Be₂He⁹⁺ as an equilateral triangle: a two-sided bound from Temple's inequality, with the next level bounded by Sturmians

An electron moves around these fixed nuclei, with positions (x, y, z) in bohr:
  1: charge 2 at (0.82, 0, 0)
  2: charge 4 at (−0.05, 0.5, 0)
  3: charge 4 at (−0.05, −0.5, 0)
E is the ground-state energy. In atomic units, without the constant repulsion between the nuclei, H = −∇²/2 + V, where V is the sum over the nuclei of −(charge)/(distance from the nucleus). Write Δ for ∇².
A variational calculation with many Gaussians gives E ≈ −14.880 (computed). It guides the search, but the proof does not rely on it. The task is to bound E from both sides, without a basis set. Proved bounds are rounded outwards at each step, and the window comes from the printed bounds.

Let E₁ be the next level among states that are even in y and z, as the lowest one is. On these states (H − E)(H − E₁) ≥ 0, as no level lies between. For a trial state with mean ⟨H⟩ < E₁ and variance σ² = ⟨H²⟩ − ⟨H⟩², that gives
  ⟨H⟩ − σ²/(E₁ − ⟨H⟩) ≤ E ≤ ⟨H⟩ (Temple's inequality).
E₁ may be replaced by a proved lower bound that is still above ⟨H⟩, but not by a variational estimate, which is too high. So first bound E₁ from below.

Let T = (k² − ∇²)/2. By the Birman–Schwinger principle, H has as many levels below −k²/2 as −kT⁻¹V has eigenvalues above k. For one nucleus of charge Z, that operator's eigenvalues are Z/n, and its eigenfunctions are the Sturmians of shell n, which are hydrogen-like orbitals that all have the exponent k. Keep the shells n ≤ N on each nucleus, and raise its other eigenvalues to Z/(N + 1). In the inner product ⟨f|T|g⟩, that gives
  −kT⁻¹V ≤ C + F,
where the number C is the sum of Z/(N + 1) over the nuclei, and F is the sum of Z(1/n − 1/(N + 1)) times the projection on each shell that is kept. F has finite rank, so its eigenvalues are those of a small matrix of the Sturmians' overlaps. These are polynomials times exponentials, such as (1 + kR) exp(−kR) for two 1s Sturmians a distance R apart. If C plus F's second largest eigenvalue on these states is at most k, then E₁ ≥ −k²/2. Each step tries one more shell on each group of nuclei, up to N = 3, and keeps the best if it gains enough. Here are the smallest such k, rounded up, as shells are added, where N is listed for the groups of nuclei {1} and {2, 3}:
  N | size of the matrix | C | k | F's two largest eigenvalues | −k²/2, rounded down
  1, 1 | 2 | 5.000 | 6 | 2.036, 0.999 | −18.0
  2, 1 | 4 | 4.667 | 6 | 2.042, 1.331 | −18.0
  1, 2 | 5 | 3.667 | 4.82 | 2.838, 1.149 | −11.7 (kept)
  2, 2 | 7 | 3.333 | 4.77 | 2.883, 1.433 | −11.4
  1, 3 | 11 | 3.000 | 4.58 | 3.359, 1.572 | −10.5 (kept)
  2, 3 | 13 | 2.667 | 4.48 | 3.453, 1.805 | −10.1 (kept)
One more step, not shown, raises the bound by less than 5% of its distance from the computed E, so it is not kept. At k = 4.48, the condition was verified in interval arithmetic, which proves E₁ ≥ −10.1.

Terms that are alike share a coefficient, and are written as sums:
  Σ is over all the nuclei
  Σ_A is over nucleus 1
  Σ_B is over nuclei 2 and 3
  Σ_K is over the pairs (1, 2) and (1, 3), 1.0 apart
  Σ_L is over the pair (2, 3), 1.0 apart
Inside a sum, a is the electron's distance from the first nucleus and b from the second. So |∇a| = 1 and Δa = 2/a, and c = ∇a·∇b is the cosine of the angle between the directions to the two nuclei. Also r² = x² + y² + z².

Now take ψ = P, with P a combination of Slater-like functions, so that Hψ = VP − ΔP/2. The variance is the mean square of Hψ/ψ − ⟨H⟩, the deviation of the local energy. The tables of regions show where that is large, but do not steer the search. Each round scans a fixed list of functions, with exponents and constants sized from the variational calculation, skipping any that are nearly combinations of those in use. Of the candidates that do not raise ⟨H⟩ too far, it keeps the one that gives the least σ². The others shown are sampled afterwards, favouring a low σ² or ⟨H⟩ but leaving out near-ties with the one kept. These rounds are only computed, and the last state is then treated rigorously.

Using the computed E, draw an exponent at random near 0.9√(−2E), and round it. Start with equal orbitals on all the nuclei, P = Σ(exp(−4.6a)).
Then ⟨H⟩ ≈ −12.83 and σ² ≈ 55. Temple's correction is about 55/2.7 ≈ 20.

Round 1. The variance comes from these regions:
  region | probability | share of σ² | mean deviation there
  within 0.2 of nucleus 1 | 8% | 80% | 16
  within 0.2 of nucleus 2 or 3 | 16% | 4% | 0.4
  in between | 57% | 12% | −1.5
  over 0.5 from every nucleus | 19% | 4% | −2.7
Some of the candidates have these Laplacians:
  f = Σ_L(exp(−7.5a − 7.5b)), Δf = Σ_L((−15/a − 15/b + 112.5(1 + c)) exp(−7.5a − 7.5b)).
  f = z² exp(−4.6√(0.1 + r²))/(0.1 + r²), Δf = (2/(0.1 + r²) − 32.2z²/((0.1 + r²)√(0.1 + r²)) − 14z²/(0.1 + r²)² + 21.16r²z²/(0.1 + r²)² + 23r²z²/((0.1 + r²)²√(0.1 + r²)) + 8r²z²/(0.1 + r²)³) exp(−4.6√(0.1 + r²)).
  f = Σ_L((a + b) exp(−2.3a − 2.3b)), Δf = Σ_L((2/a − 4.6(a + b)/a + 2/b − 4.6(a + b)/b − 9.2(1 + c) + 10.58(1 + c)(a + b)) exp(−2.3a − 2.3b)).
  f = Σ_K(exp(−0.92a − 3.68b)), Δf = Σ_K((−1.84/a − 7.36/b + 0.8464(17 + 8c)) exp(−0.92a − 3.68b)).
  f = r² exp(−4.6√(0.1 + r²)), Δf = (6 + 21.16r⁴/(0.1 + r²) + 4.6r⁴/((0.1 + r²)√(0.1 + r²)) − 32.2r²/√(0.1 + r²)) exp(−4.6√(0.1 + r²)).
With the coefficients that minimize σ² for each of the 90 candidates, the results include:
  function | its coefficient | ⟨H⟩ | σ²
  Σ_L(exp(−4.6b)/(0.3 + a) + exp(−4.6a)/(0.3 + b)) | 18 | −14.65 | 7.58
  Σ_L(exp(−7.5a − 7.5b)) | 93 | −12.96 | 54.0
  z² exp(−4.6√(0.1 + r²))/(0.1 + r²) | 0.99 | −13.00 | 53.2
  Σ_L((a + b) exp(−2.3a − 2.3b)) | 7.7 | −14.16 | 13.0
  Σ_K(exp(−0.92a − 3.68b)) | 17 | −14.69 | 2.73
  r² exp(−4.6√(0.1 + r²)) | 17 | −12.76 | 21.9
Keep Σ_K(exp(−0.92a − 3.68b)). Rounded, P = Σ(exp(−4.6a)) + 20 Σ_K(exp(−0.92a − 3.68b)).
Then ⟨H⟩ ≈ −14.70 and σ² ≈ 2.8. Temple's correction is about 2.8/4.6 ≈ 0.61.

Round 2. The variance comes from these regions:
  region | probability | share of σ² | mean deviation there
  within 0.2 of nucleus 1 | 1% | 5% | 3.1
  within 0.2 of nucleus 2 or 3 | 16% | 41% | −1.2
  in between | 58% | 40% | 0.2
  over 0.5 from every nucleus | 25% | 14% | 0.3
Some of the candidates have these Laplacians:
  f = Σ_A(exp(−4.6a)), Δf = Σ_A((21.16 − 9.2/a) exp(−4.6a)).
  f = Σ_A(a² exp(−15a)), Δf = Σ_A((6 − 90a + 225a²) exp(−15a)).
  f = Σ_K((b² − a²) exp(−15b)), Δf = Σ_K((30a²/b − 90b − 225a² + 60ac + 225b²) exp(−15b)).
With the coefficients that minimize σ² for each of the 89 candidates, the results include:
  function | its coefficient | ⟨H⟩ | σ²
  Σ_A(exp(−4.6a)) | −0.90 | −14.776 | 1.23
  Σ_A(a² exp(−15a)) | 21 | −14.688 | 2.67
  Σ_L(exp(−4.6b)/(0.3 + a) + exp(−4.6a)/(0.3 + b)) | 11 | −14.837 | 0.793
  Σ_K((b² − a²) exp(−15b)) | −0.42 | −14.702 | 2.10
Keep Σ_L(exp(−4.6b)/(0.3 + a) + exp(−4.6a)/(0.3 + b)). Rounded, P = Σ(exp(−4.6a)) + 30 Σ_K(exp(−0.92a − 3.68b)) + 11 Σ_L(exp(−4.6b)/(0.3 + a) + exp(−4.6a)/(0.3 + b)).
Then ⟨H⟩ ≈ −14.83 and σ² ≈ 0.81. Temple's correction is about 0.81/4.7 ≈ 0.17.

Round 3. The variance comes from these regions:
  region | probability | share of σ² | mean deviation there
  within 0.2 of nucleus 2 or 3 | 19% | 32% | 0.3
  over 0.5 from every nucleus | 22% | 21% | −0.2
  elsewhere | 59% | 47% | within ±0.05
Some of the candidates have these Laplacians:
  f = Σ_B(exp(−4.6a)/(1 + a)), Δf = Σ_B((−9.2/(a(1 + a)) + 21.16/(1 + a) − 2/(a(1 + a)²) + 9.2/(1 + a)² + 2/(1 + a)³) exp(−4.6a)).
  f = exp(−4.6√(0.3 + r²)), Δf = (21.16r²/(0.3 + r²) + 4.6r²/((0.3 + r²)√(0.3 + r²)) − 13.8/√(0.3 + r²)) exp(−4.6√(0.3 + r²)).
  f = Σ_K(exp(−4.6a − 2.3b)), Δf = Σ_K((−9.2/a − 4.6/b + 5.29(5 + 4c)) exp(−4.6a − 2.3b)).
With the coefficients that minimize σ² for each of the 88 candidates, the results include:
  function | its coefficient | ⟨H⟩ | σ²
  Σ_B(exp(−4.6a)/(1 + a)) | −1.0 | −14.843 | 0.768
  exp(−4.6√(0.3 + r²)) | 12 | −14.858 | 0.479
  Σ_K(exp(−4.6a − 2.3b)) | no gain (meaning under about 1%)
  Σ_L((a + b) exp(−2.3a − 2.3b)) | 11 | −14.866 | 0.402
Keep Σ_L((a + b) exp(−2.3a − 2.3b)). Rounded, P = Σ(exp(−4.6a)) + 15 Σ_K(exp(−0.92a − 3.68b)) + 12 Σ_L(exp(−4.6b)/(0.3 + a) + exp(−4.6a)/(0.3 + b)) + 10 Σ_L((a + b) exp(−2.3a − 2.3b)).
Then ⟨H⟩ ≈ −14.867 and σ² ≈ 0.41. Temple's correction is about 0.41/4.8 ≈ 0.085.

Round 4. The variance comes from these regions:
  region | probability | share of σ² | mean deviation there
  within 0.2 of nucleus 1 | under 0.5% | 3% | 0.4
  within 0.2 of nucleus 2 or 3 | 19% | 48% | within ±0.05
  in between | 58% | 34% | −0.05
  over 0.5 from every nucleus | 23% | 15% | 0.1
Some of the candidates have these Laplacians:
  f = Σ_L((a + b)² exp(−2.3a − 2.3b)), Δf = Σ_L((4(a + b)/a − 4.6(a + b)²/a + 4(a + b)/b − 4.6(a + b)²/b + 4(1 + c) − 18.4(1 + c)(a + b) + 10.58(1 + c)(a + b)²) exp(−2.3a − 2.3b)).
  f = Σ_K(ab exp(−2.3a − 2.3b)), Δf = Σ_K((2a/b + 2b/a − 4.6a(2 + c) − 4.6b(2 + c) + 2c + 10.58ab(1 + c)) exp(−2.3a − 2.3b)).
  f = x exp(−4.6√(0.3 + r²))/(0.3 + r²), Δf = (−23x/((0.3 + r²)√(0.3 + r²)) − 10x/(0.3 + r²)² + 21.16r²x/(0.3 + r²)² + 23r²x/((0.3 + r²)²√(0.3 + r²)) + 8r²x/(0.3 + r²)³) exp(−4.6√(0.3 + r²)).
  f = Σ_B(a³ exp(−4.6a)), Δf = Σ_B((12a − 36.8a² + 21.16a³) exp(−4.6a)).
  f = Σ_L((a² − b²) exp(−15a) + (b² − a²) exp(−15b)), Δf = Σ_L((−90a + 30b²/a + 225a² − 225b² + 60bc) exp(−15a) + (30a²/b − 90b − 225a² + 60ac + 225b²) exp(−15b)).
  f = Σ_K((b² − a²) exp(−6b)), Δf = Σ_K((12a²/b − 36b − 36a² + 24ac + 36b²) exp(−6b)).
With the coefficients that minimize σ² for each of the 87 candidates, the results include:
  function | its coefficient | ⟨H⟩ | σ²
  Σ_L((a + b)² exp(−2.3a − 2.3b)) | −2.4 | −14.868 | 0.386
  Σ_L(exp(−7.5a − 7.5b)) | −980 | −14.870 | 0.245
  Σ_K(ab exp(−2.3a − 2.3b)) | no gain
  x exp(−4.6√(0.3 + r²))/(0.3 + r²) | 1.8 | −14.866 | 0.396
  Σ_B(a³ exp(−4.6a)) | −3.7 | −14.871 | 0.353
  Σ_L((a² − b²) exp(−15a) + (b² − a²) exp(−15b)) | no gain
  Σ_K((b² − a²) exp(−6b)) | −2.0 | −14.866 | 0.219
Keep Σ_K((b² − a²) exp(−6b)). Rounded, P = Σ(exp(−4.6a)) + 20 Σ_K(exp(−0.92a − 3.68b)) + 10 Σ_L(exp(−4.6b)/(0.3 + a) + exp(−4.6a)/(0.3 + b)) + 16 Σ_L((a + b) exp(−2.3a − 2.3b)) − 2 Σ_K((b² − a²) exp(−6b)).
Then ⟨H⟩ ≈ −14.864 and σ² ≈ 0.22. Temple's correction is about 0.22/4.8 ≈ 0.046.

Round 5. The variance comes from these regions:
  region | probability | share of σ² | mean deviation there
  within 0.2 of nucleus 1 | under 0.5% | 2% | −0.5
  within 0.2 of nucleus 2 or 3 | 18% | 22% | −0.3
  in between | 58% | 22% | −0.11
  over 0.5 from every nucleus | 24% | 54% | 0.4
Some of the candidates have these Laplacians:
  f = Σ_L(ab exp(−2.3a − 2.3b)), Δf = Σ_L((2a/b + 2b/a − 4.6a(2 + c) − 4.6b(2 + c) + 2c + 10.58ab(1 + c)) exp(−2.3a − 2.3b)).
  f = Σ_B(a exp(−4.6a)), Δf = Σ_B((2/a − 18.4 + 21.16a) exp(−4.6a)).
With the coefficients that minimize σ² for each of the 86 candidates, the results include:
  function | its coefficient | ⟨H⟩ | σ²
  Σ_L(ab exp(−2.3a − 2.3b)) | −48 | −14.8782 | 0.0703
  Σ_K((b² − a²) exp(−15b)) | 0.40 | −14.8698 | 0.162
  Σ_B(a exp(−4.6a)) | 2.5 | −14.8669 | 0.201
Keep Σ_L(ab exp(−2.3a − 2.3b)). Rounded, P = Σ(exp(−4.6a)) + 20 Σ_K(exp(−0.92a − 3.68b)) + 7.7 Σ_L(exp(−4.6b)/(0.3 + a) + exp(−4.6a)/(0.3 + b)) + 38 Σ_L((a + b) exp(−2.3a − 2.3b)) − 2.9 Σ_K((b² − a²) exp(−6b)) − 48 Σ_L(ab exp(−2.3a − 2.3b)).
Then ⟨H⟩ ≈ −14.878 and σ² ≈ 0.072. Temple's correction is about 0.072/4.8 ≈ 0.015.
One more round still finds a gain, but only five rounds were planned, so stop here.

For the last state kept, integration with interval arithmetic on boxes, with separate bounds at the nuclei and far away, gives −14.8795 ≤ ⟨H⟩ ≤ −14.8769 and σ² ≤ 0.0731. Temple's correction is at most 0.0731/4.77 ≤ 0.0154, which proves −14.8949 ≤ E ≤ −14.8769, a window of 0.018.